The spin of six strongly repelling electrons on a seven-site cluster with 12 bonds

The seven sites have one orbital each, and the 12 bonds are 1–2–…–7, 1–5, 2–7, 3–6, 3–7, 4–6 and 4–7. The Hamiltonian is H = −t Σ hᵢⱼ + U Σ nᵢ↑nᵢ↓, where hᵢⱼ = Σσ (c†ᵢσ cⱼσ + h.c.) hops along a bond. Here t = −1, so energies are in units of |t|.

This finite Hubbard model holds six electrons, and E(S) is its lowest energy with total spin S. Which spin does the ground state have at large U, and from which U on can that be proved?

Each U that suffices for the proof is rounded up, and any U up to which a trial state wins is rounded down. Ratios come from the printed numbers.

The one-electron levels are −2, −1.64575, −1 (twice), 1 (twice) and 3.64575. The fully polarized state fills the lowest six, for an energy of −3.6458 at any U. There is one hole, and the product of the matrix elements −t is positive around every loop, so Nagaoka's theorem puts that state among the lowest at U = ∞. Let T be the hopping, P project on states with no doubly occupied site, and Q = 1 − P. At U = ∞ only PTP is left.

S | multiplets in P | in Q | lowest of T | lowest of PTP
0 | 35 | 455 | −9.2915 | −3.28299
1 | 63 | 525 | −9.2915 | −3.47166
2 | 35 | 105 | −6.6458 | −3.60082
3 | 7 | 0 | −3.6458 | −3.64575

The septet wins at U = ∞, and since that state feels no repulsion, its energy E* ≈ −3.64575 is an upper bound at every U. For another spin, let γ be the height of PTP above E*, and κ the depth of T below E*, so that Q(H − E*)Q ≥ U − κ. With B = QTP, the Schur complement shows that this spin lies above E* once U > κ + ‖B(PTP − E*)⁻¹B†‖, and more crudely once U > κ + ‖B‖²/γ. For S = 2 the crude value is about 3.0001 + 14.84/0.04493. Keeping all of QHQ gives the exact U at which the spin passes E*. Each value is rounded up and verified (0.3 s in all), and covers every larger U.

S | κ | γ | ‖B‖² | U that suffices: crude | with the resolvent | with all of QHQ
0 | 5.6458 | 0.36276 | 24.73 | 73.9 | 31.4 | 25
1 | 5.6458 | 0.17409 | 22.01 | 133 | 63.4 | 57.4
2 | 3.0001 | 0.04493 | 14.84 | 334 | 98.7 | 95.2

So the ground state is a septet for every U ≥ 95.2. The crude test asks for 3.5 times that, and the resolvent for 1.04 times. A trial state with S = 2 beats E* at U = 95.1 and below. Uncertified values of E(S) − E*, for the spins that depend on U, are:

U | S = 0 | S = 1 | S = 2
2 | −3.918 | −3.892 | −1.927
5 | −2.319 | −2.279 | −1.097
10 | −1.058 | −1.127 | −0.548
20 | −0.187 | −0.440 | −0.217
50 | 0.206 | −0.033 | −0.044
100 | 0.284 | 0.093 | 0.002
200 | 0.323 | 0.149 | 0.024

Other electron numbers N < 7 go the same way.

N | E* | other S | κ | γ | ‖B‖² | U with the resolvent | with all of QHQ
2 | −3.6458 (S = 1) | 0 | 0.3542 | 0.0759 | 14.97 | 14.7 | 10.7
3 | −4.7724 (S = 1/2) | 3/2 | −0.1267 | 0.1267 | 0.00 | 0 | 0
4 | −5.6458 (S = 2) | 0 | 1.6457 | 0.8295 | 22.71 | 8.99 | 4.28
4 | the same | 1 | 1.0000 | 0.5591 | 16.80 | 8.09 | 4.37
5 | −5.2292 (S = 3/2) | 1/2 | 3.0623 | 0.1471 | 22.44 | 47.3 | 42.4
5 | the same | 5/2 | −0.5835 | 0.5835 | 0.00 | 0 | 0